Ising model on the stacked triangular lattice, with J₁, J₂, J₃ and J₃′

The infinite stacked triangular lattice consists of the integer points (x, y, z), with metric R² = x² + xy + y² + 2z². Each site has a spin σ = ±1, and H = Σ J σᵢσⱼ, counting each pair once, with couplings labelled by symmetry class.

class | R² | example | pairs per site
1 | 1 | (0,0,0) to (1,0,0) | 3
2 | 2 | (0,0,0) to (0,0,1) | 1
3 | 3 | (0,0,0) to (1,0,1), Δz = ±1 | 6
3′ | 3 | (0,0,0) to (1,1,0), Δz = 0 | 3

Bound the ground-state energy per site, E₀, for (J₁, J₂, J₃, J₃′) = (3, 1, 1, 1), (4, 2, 1, −1), (−3, 2, 1, 3), (4, 1, −1, −1) and (20, 10, 7, 2).

With spatial averages C = ⟨σᵢσⱼ⟩, the energy per site is E = 3J₁C₁ + J₂C₂ + 6J₃C₃ + 3J₃′C₃′. An inequality that holds in every state of a small cluster can be averaged over all the cluster's symmetry images. That makes it a linear constraint on these moments in any configuration, periodic or not. Below, a, b, c, … are the values on a cluster's sites, in order, and brackets give the classes of their pairs. Each step adds a constraint that the last optimum violates, and minimizes E again. The steps were picked from a wider search, with the final certificate known.

For (3, 1, 1, 1), E = 9C₁ + C₂ + 6C₃ + 3C₃′. Term by term, E ≥ −19 at the moments (C₁, C₂, C₃, C₃′) = (−1, −1, −1, −1).
On the triangle a (0,0,0), b (0,1,0), c (1,0,1) [ab in class 1; ac, bc in 3], ⟨(a+b+c)²⟩ = 3 + 2C₁ + 4C₃ ≥ 1, as the sum is odd, so L₁ = 1 + C₁ + 2C₃ ≥ 0. It was −2 at the last optimum; now linear programming gives E ≥ −13 at (−1, −1, 0, −1).
On the equilateral triangle a (0,0,0), b (1,0,0), c (0,1,0) [all pairs in class 1], (a+b+c)² ≥ 1 gives L₂ = 1 + 3C₁ ≥ 0. It was −2; now E ≥ −9 at (−1/3, −1, −1/3, −1).
On (2,0,0), (0,1,0), (1,2,0) [all pairs in class 3′], (a+b+c)² ≥ 1 gives L₃ = 1 + 3C₃′ ≥ 0. It was −2; now E ≥ −7 at (−1/3, −1, −1/3, −1/3).
On (0,0,0), (1,0,0), (0,0,1) [ab in 1; ac in 2; bc in 3], (a+b+c)² ≥ 1 gives L₄ = 1 + C₁ + C₂ + C₃ ≥ 0. It was −2/3; now E ≥ −19/3 at (−1/3, −1/3, −1/3, −1/3).
On a (0,0,0), b (1,0,0), c (0,1,0), d (1,1,0), e (1,0,1) [ab, ac, bc, bd, cd in 1; be in 2; ae, ce, de in 3; ad in 3′], ⟨(a+b+c+d+e)²⟩ = 5 + 10C₁ + 2C₂ + 6C₃ + 2C₃′ ≥ 1, so L₅ = 2 + 5C₁ + C₂ + 3C₃ + C₃′ ≥ 0. It was −4/3; now E ≥ −5 at (−1/3, 1, −1/3, −1/3).
The certificate is E + 5 = (3/7)L₁ + (3/7)L₃ + (12/7)L₅ + (5/7)(1 − C₂), in which no term is negative. From above, a search of periodic cells suggests σ = −1 only where y ≡ 0 mod 2 (2-site cell). Per cell 4 of 6, 0 of 2, 8 of 12 and 4 of 6 pairs are antiparallel, which matches the optimum, so E₀ = −5.
Relative to the ordering energy (a uniformly random configuration’s energy minus this one’s), 5, the gap went 280%, 160%, 80%, 40%, 27%, 0, and dropping one constraint reopens it to 8.0% (L₁), 17% (L₃) or 27% (L₅). For general couplings the multipliers are (30J₃ − 9J₁)/7 on L₁, (2J₃ + 7J₃′ − 2J₁)/7 on L₃, (6J₁ − 6J₃)/7 on L₅ and (6J₁ − 7J₂ − 6J₃)/7 on (1 − C₂). Varying J₃ alone, the proof holds for 9/10 ≤ J₃ ≤ 11/6.

For (4, 2, 1, −1), E = 12C₁ + 2C₂ + 6C₃ − 3C₃′. With L₁ to L₅, E ≥ −29/3 at (−1/3, −1/3, −1/3, 1).
On a (0,0,0), b (1,0,0), c (0,1,0), d (0,0,1), e (1,0,1) [ab, ac, bc, de in 1; ad, be in 2; ae, bd, cd, ce in 3], ⟨(a+b+c+d+e)²⟩ = 5 + 8C₁ + 4C₂ + 8C₃ ≥ 1, so L₆ = 1 + 2C₁ + C₂ + 2C₃ ≥ 0. It was −2/3; now E ≥ −25/3 at (−1/3, 1/3, −1/3, 1).
The certificate is E + 25/3 = L₁ + (7/3)L₂ + 2L₆ + 3(1 − C₃′). Take σ = −1 only where 2x − 2y + 3z ≡ 0, 1, 3 mod 6 (6-site cell). Per cell 12 of 18, 2 of 6, 24 of 36 and 0 of 18 pairs are antiparallel, which matches the optimum, so E₀ = −25/3.
Relative to the ordering energy, 25/3, the gap went 16%, 0, and dropping one constraint reopens it to 8.0% (L₁), 32% (L₂) or 16% (L₆). The simpler choice of σ = −1 only where x − y ≡ 0 mod 3 (3-site cell) has moments (−1/3, 1, −1/3, 1), so the certificate's nonzero term is L₆ = 2/3, and it lies 2·(2/3) = 4/3 above the lower bound.

For (−3, 2, 1, 3), E = −9C₁ + 2C₂ + 6C₃ + 9C₃′. With L₁ to L₆, E ≥ −20 at (1, −1, −1, −1/3).
On (0,0,0), (1,0,0), (1,1,0) [ab, bc in 1; ac in 3′], (a−b+c)² ≥ 1 gives L₇ = 1 − 2C₁ + C₃′ ≥ 0. It was −4/3; now E ≥ −32/3 at (1/3, −1/3, −2/3, −1/3).
On (0,0,0), (1,1,0), (1,0,1) [ac, bc in 3; ab in 3′], (a+b+c)² ≥ 1 gives L₈ = 1 + 2C₃ + C₃′ ≥ 0. It was −2/3; now E ≥ −10 at (1/3, −1, −1/3, −1/3).
The certificate is E + 10 = (1/2)L₃ + (9/2)L₇ + 3L₈ + 2(1 + C₂). Take σ = −1 only where y + 2z ≡ 0, 1 mod 4 (4-site cell). Per cell 4 of 12, 4 of 4, 16 of 24 and 8 of 12 pairs are antiparallel, which matches the optimum, so E₀ = −10.
Relative to the ordering energy, 10, the gap went 100%, 6.7%, 0, and dropping one constraint reopens it to 10% (L₃), 60% (L₇) or 6.7% (L₈). For general couplings the multipliers are (J₁ − 2J₃ + 2J₃′)/2 on L₃, −3J₁/2 on L₇, 3J₃ on L₈ and J₂ on (1 + C₂). Varying J₃′ alone, the proof holds for J₃′ ≥ 5/2. Below 5/2 the structure is beaten by σ = −1 only where z ≡ 0 mod 2 (2-site cell), with moments (1, −1, −1, 1).

For (4, 1, −1, −1), E = 12C₁ + C₂ − 6C₃ − 3C₃′. With L₁ to L₈, E ≥ −14 at (−1/3, −1, 1, 1).
On the sites of L₁, (a+b−c)² ≥ 1 gives L₉ = 1 + C₁ − 2C₃ ≥ 0. It was −4/3; now E ≥ −10 at (−1/3, −1, 1/3, 1).
The certificate is E + 10 = 3L₂ + 3L₉ + (1 + C₂) + 3(1 − C₃′). Take σ = −1 only where 2x − 2y + 3z ≡ 0, 1, 2 mod 6 (6-site cell). Per cell 12 of 18, 6 of 6, 12 of 36 and 0 of 18 pairs are antiparallel, which matches the optimum, so E₀ = −10.
Relative to the ordering energy, 10, the gap went 40%, 0, and dropping one constraint reopens it to 26% (L₂) or 40% (L₉). As C₃ = 1/3 + (1/6)L₂ − (1/2)L₉, any configuration within ε of E₀ has 1/3 − (1/6)ε ≤ C₃ ≤ 1/3 + (1/18)ε.

For (20, 10, 7, 2), E = 60C₁ + 10C₂ + 42C₃ + 6C₃′. With L₁ to L₉, E ≥ −86/3 at (−1/3, 1/3, −1/3, 1/3).
On a (0,0,0), b (1,0,0), c (2,0,0), d (1,−1,1), e (0,1,1) [ab, bc in 1; ad, ae, bd, be in 3; de in 3′; ac in a further class 4, with R² = 4; cd, ce in a further class 5, with R² = 5], ⟨(a+b−c+d+e)²⟩ = 5 + 8C₃ + 2C₃′ − 2C₄ − 4C₅ ≥ 1, so 2 + 4C₃ + C₃′ − C₄ − 2C₅ ≥ 0. On a (1,−1,0), b (0,0,0), c (0,1,0), d (1,0,1), e (2,0,1) [ab, bc, de in 1; ad, bd, cd in 3; ac in 3′; ae, ce in 5; be in a further class 6, with R² = 6], ⟨(a+b+c+d−e)²⟩ = 5 + 2C₁ + 6C₃ + 2C₃′ − 4C₅ − 2C₆ ≥ 1, so 2 + C₁ + 3C₃ + C₃′ − 2C₅ − C₆ ≥ 0. On a (0,0,0), b (1,0,0), c (0,1,0), d (1,1,0), e (0,0,1), f (1,0,1), g (0,1,1) [ab, ac, bc, bd, cd, ef, eg, fg in 1; ae, bf, cg in 2; af, ag, be, bg, ce, cf, df, dg in 3; ad in 3′; de in 5], ⟨(a+b+c+d+e+f+g)²⟩ = 7 + 16C₁ + 6C₂ + 16C₃ + 2C₃′ + 2C₅ ≥ 1, so 3 + 8C₁ + 3C₂ + 8C₃ + C₃′ + C₅ ≥ 0. On a (1,−1,0), b (0,0,0), c (1,0,0), d (2,0,0), e (0,1,0), f (0,0,1), g (1,0,1) [ab, ac, bc, be, cd, ce, fg in 1; bf, cg in 2; af, ag, bg, cf, dg, ef, eg in 3; ad, ae, de in 3′; bd in 4; df in 6], ⟨(a+b+c+d+e+f+g)²⟩ = 7 + 14C₁ + 4C₂ + 14C₃ + 6C₃′ + 2C₄ + 2C₆ ≥ 1, so 3 + 7C₁ + 2C₂ + 7C₃ + 3C₃′ + C₄ + C₆ ≥ 0. Adding these four with weights 1, 1, 4 and 1 cancels C₄, C₅ and C₆ and leaves L₁₀ = 19 + 40C₁ + 14C₂ + 46C₃ + 9C₃′ ≥ 0. It was −2; now E ≥ −82/3 at (−1/3, 1/3, −1/3, 5/9).
The certificate is E + 82/3 = 5L₁ + 9L₂ + (2/3)L₆ + (2/3)L₁₀. Take σ = −1 only where x − y + 3z ≡ 0, 1, 3 mod 6 (6-site cell). Per cell 12 of 18, 2 of 6, 24 of 36 and 4 of 18 pairs are antiparallel, which matches the optimum, so E₀ = −82/3.
Relative to the ordering energy, 82/3, the gap went 4.9%, 0, and dropping one constraint reopens it to 10% (L₁), 20% (L₂), 0.70% (L₆) or 4.9% (L₁₀). The simpler choice of σ = −1 only where y ≡ 0 mod 2 (2-site cell) has moments (−1/3, 1, −1/3, −1/3), so the certificate's nonzero terms are L₆ = 2/3 and L₁₀ = 4/3, and it lies (2/3)·(2/3) + (2/3)·(4/3) = 4/3 above the lower bound.

The searches whose results were kept took 0.1 s, with candidate clusters and inequalities already listed.